# A lower bound that keeps the on-site repulsion, by freezing one spin at a time: two C–H σ bonds and one lone pair of thioformaldehyde with the three bonds at C each 16° out of plane

Thioformaldehyde (CH₂S, SMILES C=S), with the three bonds at C each 16° out of plane. Bond lengths in Å: C–H3, C–H4 1.08. We keep 6 electrons in 5 atom-centred combinations of RHF/6-31G* orbitals, and freeze the other 18. They are 1 = sp(C→H3), 2 = s(H3), 3 = sp(C→H4), 4 = s(H4), 5 = p(S). Only the Coulomb integrals (pp|qq) and the larger exchange integrals (pq|pq) are kept, and the mean field of the others is included in h.

H = Σ h_pq E_pq + ½ Σ (pq|rs) (E_pq E_rs − δ_qr E_ps), where E_pq = a†_p↑ a_q↑ + a†_p↓ a_q↓. It is defined by these rounded integrals, in units of 5 millihartree, with h_pq = h_qp and (pq|rs) = (qp|rs) = (rs|pq). Any others are zero.
h11 = −525, h22 = −395, h33 = −525, h44 = −395, h55 = −362, h12 = −81, h13 = −14, h14 = −10, h15 = 17, h23 = −10, h24 = −13, h25 = −4, h34 = −81, h35 = −17, h45 = 4
(11|11) = 162, (11|22) = 100, (11|33) = 128, (11|44) = 75, (11|55) = 54, (22|22) = 163, (22|33) = 75, (22|44) = 53, (22|55) = 43, (33|33) = 162, (33|44) = 100, (33|55) = 54, (44|44) = 163, (44|55) = 43, (55|55) = 95
(13|13) = 12

Proved bounds are rounded outwards, gaps and percentages come from the printed bounds, and a number after “at most” is rounded up. Means, estimates and other approximate numbers below are rounded one at a time, so a list of them can miss its exact total in the last digit, and one that shows as zero may just be small.

The aim is to bound the lowest energy E of 6 electrons from below, by an argument whose matrices have only one row for each orbital. Write n1 = E_11, T12 = E_12 + E_21 and so on, and |A|² = A†A.

## A trial state

For an upper bound use a Gutzwiller state ψ. Start from the determinant with these molecular orbitals, given as unnormalized combinations of orbitals 1 to 5:
two electrons in each of (50, 47, 0, 0, −1), (0, 0, 50, 47, 1) and (−2, 3, 2, −3, 50)
Expand it in occupations of the original orbitals, and multiply each term by g_p for every doubly occupied p, with g = (0.9, 0.75, 0.9, 0.75, 0.8).
Summing exactly over its 100 determinants gives, for the occupations and the main hops,
⟨n1⟩ ≈ 1.13, ⟨n2⟩ ≈ 0.89, ⟨n3⟩ ≈ 1.13, ⟨n4⟩ ≈ 0.89, ⟨n5⟩ ≈ 1.97, ⟨T12⟩ ≈ 1.94, ⟨T13⟩ ≈ −0.01, ⟨T14⟩ ≈ 0.01, ⟨T15⟩ ≈ −0.21, ⟨T23⟩ ≈ 0.01, ⟨T24⟩ ≈ −0.02, ⟨T34⟩ ≈ 1.94, ⟨T35⟩ ≈ 0.21
The one-electron part of H has the mean −2920.53 and the repulsion 1086.11, both rounded up, so E ≤ −1834.42.

## Dropping the fluctuations

Measure the charges from round values near their means, δn = n − (1.1, 0.9, 1.1, 0.9, 2), and let W = ½ Σ (pp|qq) δn_p δn_q, summed over all p and q. Each exchange integral contributes ½ (pq|pq)(T_pq² − n_p − n_q) to H. Centre its square in the same way, and let
X = 6 T13²
Then
H − W − X = −1454.76 − 27.5 n1 − 3.6 n2 − 27.5 n3 − 3.6 n4 − 23.3 n5 − 81 T12 − 14 T13 − 10 T14 + 17 T15 − 10 T23 − 13 T24 − 4 T25 − 81 T34 − 17 T35 + 4 T45
Call the matrix of this one-electron operator F. Its eigenvalues, rounded down and checked exactly, are −120.9, −78.08, −23.32, 62.79 and 73.99. The Coulomb matrix (pp|qq) is positive definite, so dropping W and X and filling the lowest levels gives Onsager's bound, E ≥ −1454.76 − 2·120.9 − 2·78.08 − 2·23.32 = −1899.36.

That is about 64.94 below the upper bound, and ⟨W⟩ in ψ accounts for 51.36 of it, because hopping keeps the charges fluctuating:
⟨δn1²⟩ ≈ 0.40, ⟨δn2²⟩ ≈ 0.40, ⟨δn3²⟩ ≈ 0.40, ⟨δn4²⟩ ≈ 0.40, ⟨δn5²⟩ ≈ 0.03

## How much on-site repulsion can be kept

The next argument can handle on-site terms ½ u_p δn_p², so take as much of them out of W as leaves the rest a sum of squares. Then Σ u_p c_p² can't exceed Σ (pp|qq) c_p c_q for any charges c that add up to zero. The tightest limits from moving one charge between two orbitals, along with the tightest for each orbital, are
u1 + u2 ≤ 125, u1 + u3 ≤ 68, u1 + u5 ≤ 149, u3 + u4 ≤ 125
W is smallest on a pattern of charges near c = (3, −1, −3, 1, 0), which gives the limit 9 u1 + u2 + 9 u3 + u4 ≤ 532.
Each unit of u_p gains about ½ ⟨δn_p²⟩, and the estimates here use unrounded values. Equal values can go up to about 26.5, for an estimated gain of 21.6. By this estimate, it is better to spend where the fluctuation is largest for its coefficient in these limits. Within the limits from every possible c, we maximize a weighted sum of the √(u_p + ū), where ū is the limit for equal values. We try weighting by the fluctuations, and then by how fast each u_p raises the next argument's bound, and keep the u with the higher bound. Tuning numerically gives
u = (16, 74, 16, 74, 78), with an estimated gain of 37.0.
With these values, the rest of W is smallest on a pattern of charges near c = (3, −2, −3, 2, 0), which gives the limit 9 u1 + 4 u2 + 9 u3 + 4 u4 ≤ 892.
The δn add up to zero, so eliminate δn5 from W′ = W − ½ Σ u_p δn_p² and complete the square in each of the others in turn. The weights are about 28, 6.4, 1.7 and 0.70, all positive, so W′ ≥ 0, and dropping it leaves a Hubbard model.

## Freezing one spin at a time

Let z_p = n_p − 1 and s_pσ = 2 a†_pσ a_pσ − 1, which is ±1. Then ½ u_p z_p² = Δ_p (1 + s_p↑ s_p↓), with Δ = u/4. Following Langer and Mattis, give half of this interaction to each spin. The up electrons then move in a potential ±Δ_p that the down electrons set:
K↑ = Σ M_pq (a†_p↑ a_q↑ − ½ δ_pq), with M_pq = f_pq + δ_pq Δ_p s_p↓,
and likewise for K↓. Off the diagonal, f = F. On it, f_pp = F_pp − u_p z̄_p − μ − v_p, where z̄ = z − δn is roughly the mean of z, and μ is a chemical potential, which is tuned, and usually puts zero between the filled and empty eigenvalues of f, or near a half-filled one. The terms v_p z_p are held back to cancel ones that the squares will produce, so v is adjusted to match those, both before and after the squares are rounded. Take
Δ = (4, 18.5, 4, 18.5, 19.5)
z̄ = (0.1, −0.1, 0.1, −0.1, 1)
μ = 7
v = (−0.8, 2.4, −0.7, 2.6, −18.7)
Then f has the diagonal (−35.3, −5.6, −35.4, −5.8, −89.6). The constant gains tr F + Σ Δ + ½ Σ u z̄² + μ Σ z, and becomes −1454.76 − 85.5 + 64.5 + 39.9 + 7 = −1428.86. So
H ≥ K↑ + K↓ − 1428.86 − 0.8 z1 + 2.4 z2 − 0.7 z3 + 2.6 z4 − 18.7 z5

For two vectors χ and φ, let C = Σ χ_p a_p↑ and B = Σ (Mφ)_p a_p↑. The s_p↓ commute with every a_q↑, so B†B + BB† is just |Mφ|², and the terms with six fermion operators cancel between these two squares:
|wC + B|² + |wC† − B†|² = w² |χ|² + |Mφ|² + w ([C†, B] + [B†, C])
If the χ and φ run over dual bases, the commutators add up to 4K↑. Since s² = 1, |Mφ|² = φ·Qφ + 2 Σ Δ_p φ_p (fφ)_p s_p↓, where Q = f² + Δ². So, dividing by 4w and adding the two spins,
K↑ + K↓ ≥ −Σ (w |χ|² + φ·Qφ/w)/2 − Σ r_p z_p, with r_p = Δ_p Σ φ_p (fφ)_p/w,
where the unlabelled sums run over the basis, and each member has its own w > 0. Call the first sum the cost. The lower triangle of Q, rounded, is
1: 8408
2: 3515, 7220
3: 2321, 2665, 8415
4: 2666, 1752, 3539, 7222
5: −1601, −878, 1603, 877, 9018

## Choosing the basis

The simplest choice makes χ = φ each orbital in turn, with w = √Q_pp. The cost is then about 91.7 + 85.0 + 91.7 + 85.0 + 95.0 = 448.4, which would give about −1877.3 if the terms in z still cancelled. That wastes the off-diagonal part of Q. Replacing the basis vector φ⁽ᵏ⁾ by φ⁽ᵏ⁾ − x φ⁽ʲ⁾, and χ⁽ʲ⁾ by χ⁽ʲ⁾ + x χ⁽ᵏ⁾, keeps the bases dual. To second order it is best at x = Q_jk/(w_j (w_j + w_k)), where it gains Q_jk²/(2 w_j w_k (w_j + w_k)). These are the pairs with a Q_jk that is not rounded to zero, or the twelve largest if there are more, worked out from the unrounded Q.

| j, k | x | estimated gain |
| --- | --- | --- |
| 1, 2 | 0.22 | 4.49 |
| 1, 3 | 0.14 | 1.75 |
| 1, 4 | 0.16 | 2.58 |
| 1, 5 | −0.09 | 0.79 |
| 2, 3 | 0.18 | 2.58 |
| 2, 4 | 0.12 | 1.25 |
| 2, 5 | −0.06 | 0.27 |
| 3, 4 | 0.22 | 4.55 |
| 3, 5 | 0.09 | 0.79 |
| 4, 5 | 0.06 | 0.27 |

No basis can bring the cost below the trace of √Q, which is about 430.9. That is reached when Σ w χχᵀ = √Q, so take the χ from completing squares in √Q, which to first order gives the x above. We choose the basis before the last adjustment of v, and so with a Q slightly different from the one shown. The dual vectors φ form a triangular matrix. Round it to one decimal, move entries below its diagonal by 0.1 where that lowers the cost, and drop those that gain almost nothing. The χ are then the exact duals of the φ, and are shown rounded. Each w is near √(φ·Qφ/|χ|²), and each cost (w |χ|² + φ·Qφ/w)/2 is rounded up.

| φ | χ | φ·Qφ | w | cost |
| --- | --- | --- | --- | --- |
| (1, 0, 0, 0, 0) | (1, 0.2, 0.14, 0.13, −0.09) | 8408 | 88 | 95.5 |
| (−0.2, 1, 0, 0, 0) | (0, 1, 0.2, 0.04, −0.076) | 6150 | 77 | 80.26 |
| (−0.1, −0.2, 1, 0, 0) | (0, 0, 1, 0.2, 0.12) | 7398 | 84 | 88.33 |
| (−0.1, 0, −0.2, 1, 0) | (0, 0, 0, 1, 0.1) | 5786.5 | 76 | 76.45 |
| (0.1, 0.1, −0.1, −0.1, 1) | (0, 0, 0, 0, 1) | 8292 | 91 | 91.07 |

They give r ≈ (−0.810, 2.370, −0.726, 2.564, −18.643). Since |z_p| ≤ 1, what is left of Σ (v_p − r_p) z_p is at least −0.16. Hence
E ≥ −1428.86 − 95.5 − 80.26 − 88.33 − 76.45 − 91.07 − 0.16 = −1860.63
which closes 60% of the gap between Onsager's bound and the upper bound.

## Where the slack is

The lower bound is at most 26.21 below the upper bound. Evaluating each nonnegative part in ψ shows where that slack lies.

| part | slack |
| --- | --- |
| W′, the repulsion that was dropped | 14.32 |
| X, the exchange squares | 5.90 |
| the squares of the first row | 1.32 |
| the squares of the second row | 0.36 |
| the squares of the third row | 1.21 |
| the squares of the fourth row | 0.42 |
| the squares of the fifth row | 2.55 |
| rounding, and the leftover terms in z | 0.12 |
| rounding of the total and of the rows above | 0.01 |

## Result

So −1860.63 ≤ E ≤ −1834.42 is proved for this Hamiltonian. The window is 26.21 wide (about 131 millihartree). Diagonalizing in floating point gives E ≈ −1835.12, which isn't part of the proof.